Two qubits with ZZ coupling, and two modes with anisotropic and transverse coupling

With Pauli matrices X, Y, Z and untruncated oscillators a and b, in units of a's quantum,
H = 0.25(Z₁ + Z₂) − 0.5Z₁Z₂ + a†a + 1.5b†b + [(0.5(X₁ − X₂) − 0.25i(Y₁ − Y₂))a† + h.c.] + 0.3X₂(b + b†).
Bound the ground energy E from below, by sums of squares and by constraints on the ground state's moments.

Bounds are rounded outwards (lower ones down, upper ones up). Gaps and percentages come from the printed numbers, unless stated otherwise.

H is real and commutes with Z₁Z₂(−1)^(a†a + b†b). A Ritz state with up to 10 quanta gives E ≤ −1.28456786, which is S ≈ 0.285 below the uncoupled level at −1.000. Dropping the squares A†A with A = 0.5(X₁ − X₂) − 0.25i(Y₁ − Y₂) + a and 1.5A†A with A = 0.2X₂ + b leaves −0.685 + 0.5(X₁X₂ − Z₁Z₂) + 0.125Y₁Y₂, so E ≥ −1.5600, a gap of 0.97 S.

Any other squares A†A may be dropped too, if what remains acts on the qubits alone. Letting A combine a, a†, b, b† and qubit operators of the same symmetry gives −1.3441, closing 78% of that gap. Further terms in A, the best pair first, with the runners-up in brackets:
Y₁Y₂a and Y₁Y₂a†: −1.3093, 91% closed (in their place, the pair with Z₁Z₂a would reach about −1.3137 and that with Z₁Z₂b −1.3378).
iX₁Y₂a and iX₁Y₂a†: −1.3059, 92% closed (in their place, the pair with Z₂a would reach about −1.3065 and that with iY₁X₂a −1.3071).
Z₂a and Z₂a†: −1.3016, 94% closed (in their place, the pair with iY₁X₂a would reach about −1.3033 and that with Y₁Y₂b −1.3049).
Y₁Y₂b and Y₁Y₂b†: −1.3006, 94% closed (in their place, the pair with Z₁Z₂b would reach about −1.3006 and that with iY₁X₂b −1.3011).

Pruned and rounded, such a certificate is H = R + Σ Qᵢⱼvᵢ†vⱼ, with Q positive semidefinite and given by its lower triangle:
v = (X₁, iY₁, X₂, iY₂, iZ₁Y₂, a, a†, b, Y₁Y₂a, Y₁Y₂a†),
Q = [0.182; −0.098, 0.062; −0.114, 0.092, 0.487; 0.085, −0.061, −0.11, 0.069; 0, −0.006, 0.216, 0.012, 0.246; 0.289, −0.188, −0.451, 0.195, −0.125, 0.739; 0.014, −0.009, −0.049, 0.009, −0.035, 0.018, 0.025; 0, 0, 0.3, 0, 0, 0, 0, 1.5; −0.076, 0.055, −0.049, −0.062, −0.162, −0.024, −0.018, 0, 0.211; 0.014, −0.009, −0.049, 0.009, −0.035, 0.018, 0.024, 0, −0.018, 0.025].
Expanding reproduces H's terms with oscillators, for example:
X₁a: 0.289 + 0.014 + 0.162 + 0.035 = 0.5
iY₁a: 0.188 − 0.009 + 0.062 + 0.009 = 0.25
X₂a: −0.451 − 0.049 = −0.5
iY₂a: −0.055 − 0.009 − 0.195 + 0.009 = −0.25
X₂b: 0.3
a†a: 0.739 + 0.025 + 0.211 + 0.025 = 1
b†b: 1.5
iY₁Z₂a: −0.049 + 0.049 = 0
iZ₁Y₂a: −0.076 − 0.014 + 0.125 − 0.035 = 0
a²: 0.018 − 0.018 = 0
What remains is R = −1.096 + 0.03(Z₁ + Z₂) + 0.228X₁X₂ + 0.074Y₁Y₂ − 0.068Z₁Z₂, whose lowest eigenvalue gives E ≥ −1.33. This short version closes 84% of the first gap.

Allowing every A that is linear in the oscillators is the same as minimizing ⟨H⟩ over moments of degree 2 with all ⟨A†A⟩ ≥ 0, and gives −1.3004. An eigenstate also has ⟨[H, O]⟩ = 0, which that optimum violates. Of the most violated cases, these four gain most, with shares from unrounded bounds:
[H, X₁a] = −0.5 − 0.25Z₁ + 0.5X₁X₂ − 0.25iX₁Y₂ − X₁a + 0.5iY₁a − iY₁Z₂a + 0.5(Z₁a² − Z₁a†a) has the mean 0.068. Imposed alone, it closes 25% of what is left.
[H, X₂a] = 0.5 + 0.25Z₂ − 0.5X₁X₂ + 0.25iY₁X₂ − X₂a + 0.5iY₂a − iZ₁Y₂a − 0.5(Z₂a² − Z₂a†a) has the mean −0.067. Imposed alone, it closes 23% of what is left.
[H, Z₁X₂a] = 0.5Z₁ + 0.25(X₁X₂ + Z₁Z₂) − 0.5iY₁X₂ − iY₂a − Z₁X₂a + 0.5iZ₁Y₂a − 0.5(X₁X₂a² − X₁X₂a†a + Z₁Z₂a² − Z₁Z₂a†a) − i(Y₁X₂a² + Y₁X₂a†a) has the mean −0.063. Imposed alone, it closes 13% of what is left.
[H, X₁Z₂a] = −0.5Z₂ − 0.25(X₁X₂ + Z₁Z₂) + 0.5iX₁Y₂ − iY₁a − X₁Z₂a + 0.5iY₁Z₂a + 0.5(X₁X₂a² − X₁X₂a†a + Z₁Z₂a² − Z₁Z₂a†a) + i(X₁Y₂a² + X₁Y₂a†a) − 0.6i(X₁Y₂ab + X₁Y₂b†a) has the mean 0.069. Imposed alone, it closes 13% of what is left.
A ground state has ⟨O†[H, O]⟩ ≥ 0 as well, since O cannot lower its energy. The cases that limit the fourth moments are
O = a²: ⟨X₁a†²a − X₂a†²a − 0.5i(Y₁a†²a − Y₂a†²a) + 2a†²a²⟩ ≤ 0.
O = ab: ⟨0.3X₂a†b†a + 0.5(X₁a†b†b − X₂a†b†b) − 0.25i(Y₁a†b†b − Y₂a†b†b) + 2.5a†b†ab⟩ ≤ 0.
O = b²: ⟨0.6X₂b†²b + 3b†²b²⟩ ≤ 0.

In the table O runs over the products whose commutator fits the degree, and ⟨Oᵢ†[H, Oⱼ]⟩ is a positive matrix.
constraints | moments | lower bound | gap/S | time
degree 2: squares | 65 | −1.3004 | 0.056 | 20 ms
and [H, O] | 65 | −1.2895 | 0.017 | 20 ms
and O†[H, O] | 65 | −1.2893 | 0.017 | 50 ms
degree 4: squares alone | 291 | −1.3004 | 0.056 | 0.3 s
and O†[H, O] for O = a², ab, b² | 291 | −1.2858 | 0.0043 | 0.2 s
and [H, O] | 291 | −1.28486 | 0.0010 | 0.3 s
and O†[H, O] | 291 | −1.28456788 | 7.0e-8 | 2 s
Squares of degree 4 alone gain nothing, as their quartic terms cannot cancel. The solver's residuals are bounded with the ground state's ‖aᵏψ‖ ≤ 1.5ᵏ and ‖bᵏψ‖ ≤ 0.2ᵏ, which follow from taking those powers for O. Maximizing ⟨H⟩ under the last row's constraints gives E ≤ −1.2845647 with no trial state.

With ⟨H⟩ held below the Ritz bound, the sixth row encloses these moments of the equal mixture of ground states:
moment | first row's optimum (uncertified) | proved
⟨Z₁⟩ | −0.413 | [−0.398, −0.393]
⟨Z₂⟩ | −0.400 | [−0.384, −0.379]
⟨Z₁Z₂⟩ | 0.536 | [0.506, 0.511]
⟨X₁a⟩ | −0.737 | [−0.708, −0.704]
⟨iY₁a⟩ | 0.058 | [0.023, 0.026]
⟨X₂a⟩ | 0.740 | [0.708, 0.712]
⟨iY₂a⟩ | −0.057 | [−0.025, −0.022]
⟨X₂b⟩ | −0.169 | [−0.1620, −0.1615]
⟨a²⟩ | 0.768 | [0.718, 0.721]